A ±J spin glass on the trellis lattice, repeating every 18 sites

The infinite trellis lattice has sites (0,0), (0,1), repeated with periods (2,0) and (1,2), with metric R² = x² + 3y². Spins σ = ±1 have H = −Σ J σσ′, with bonds on the pairs at R² = 3 and those at 4. The couplings have periods (6,0) and (3,6). A cell's sites are a (0,0), b (2,0), c (4,0), d (0,1), e (2,1), f (4,1), g (1,2), h (3,2), i (5,2), j (1,3), k (3,3), l (5,3), m (2,4), n (4,4), o (6,4), p (2,5), q (4,5), r (6,5). Two letters name a bond, which may cross into the next cell. Unless listed, J = 1.

Sample 1: J = −1 on ab, ac, aq, bc, br, cp, ef, fh, fi, gi, jl, ln, mn, no, pq.
Sample 2: J = −1 on br, gh, gi, hk, mo, or, pr.
Sample 3: J = −1 on df, jl, mo, mp, no, pq.
Sample 4: J = −1 on ab, ac, ad, bq, cp, de, di, gh, hi, hk, jk, jo, ln, mn, mp, nq.

Bound each sample's ground-state energy per cell, E₀, over all configurations of the infinite lattice.

Per cell, E = −S + 2W, where S is the sum of the strengths |J|, and W is that sum over the broken (positive) terms. A loop with a negative product of J is frustrated: it must break a bond. If such loops are weighted so that those through each term add to at most its strength, their total weight is at most W. Those tried here repeat no letter, and loops must close in the infinite lattice.

Sample 1 has S = 45. Its shortest candidates have 3 terms (bqr, cpr, dfi, dgi, jlo, kln, kmn), and the best weights give W ≥ 5. Breaking bq, cp, di, jl, kn in every cell would pay for these, but gives abed no break. Allowing up to 4, 5 terms (20, 38 candidates) gives 6, 7.
The certificate puts weight 1 on bqr, cpr, dfi, kmn, abed, giloj, jlnom. So E₀ ≥ −45 + 2·7 = −31.
Setting σ = +1 only on a, c, f, n, q, and reversing all spins with each step of (6,0) or (3,6), breaks ad, di, jo, kn, mo, pr, qr, so W = 7 and E₀ = −31. The shortest loops proved 71% of W. A ground state can break terms with spare strength only at zero density, and here these are ac, ap, aq, bc, cf, dg, ef, eg, eh, fh, gh, hi, hk, jk, kl, mp, nq, or, pq.

Sample 2 has S = 45. Its shortest candidates have 3 terms (bcr, bqr, cpr, dgi, egh, jmo), and the best weights give W ≥ 5. Breaking br, cp, dg, eg, jm in every cell would pay for these, but gives acrp no break. Allowing up to 4 terms (18 candidates) gives 6.
The certificate puts weight 1 on bqr, cpr, dgi, egh, jmo, hilk. So E₀ ≥ −45 + 2·6 = −33.
Setting σ = +1 only on r breaks cr, gh, gi, hk, mo, qr, so W = 6 and E₀ = −33. The shortest loops proved 83% of W.

Sample 3 has S = 45. Its shortest candidates have 3 terms (apq, dfi, jlo, jmo, lno), and the best weights give W ≥ 4. Breaking ap, df, jm, lo in every cell would pay for these, but gives acpq no break. Allowing up to 4, 5 terms (14, 28 candidates) gives 5, 6.
The certificate puts weight 1 on dfi, jmo, lno, gilj, apmnq, abqpc. So E₀ ≥ −45 + 2·6 = −33.
Setting σ = +1 on the whole cell breaks df, jl, mo, mp, no, pq, so W = 6 and E₀ = −33. The shortest loops proved 67% of W. Strength is spare on ad, bc, be, br, cf, cr, de, dg, ef, eg, eh, fh, gh, hi, hk, jk, kl, km, kn, or, pr, qr.

Sample 4 has S = 45. Its shortest candidates have 3 terms (bqr, cpr, deg, dfi, dgi, egh, fhi, jkm, jlo, jmo, kln, kmn, lno), and the best weights give W ≥ 8. Breaking bq, cp, eg, fi, gi, jm, kn, lo in every cell would pay for these, but gives abed no break. Allowing up to 4 terms (24 candidates) gives 10.
The certificate puts weight 1 on bqr, cpr, dgi, egh, fhi, jkm, jlo, kln, abed, mnqp. So E₀ ≥ −45 + 2·10 = −25.
Setting σ = −1 only on a, h, p, q breaks de, di, eh, fh, jk, jo, ln, mn, pr, qr, so W = 10 and E₀ = −25. The shortest loops proved 80% of W. Strength is spare on ac, ap, aq, bc, cf, df, ef, gj, hk, il, mo, no, or.

All this took 0.2 s, with the cell's loops already listed.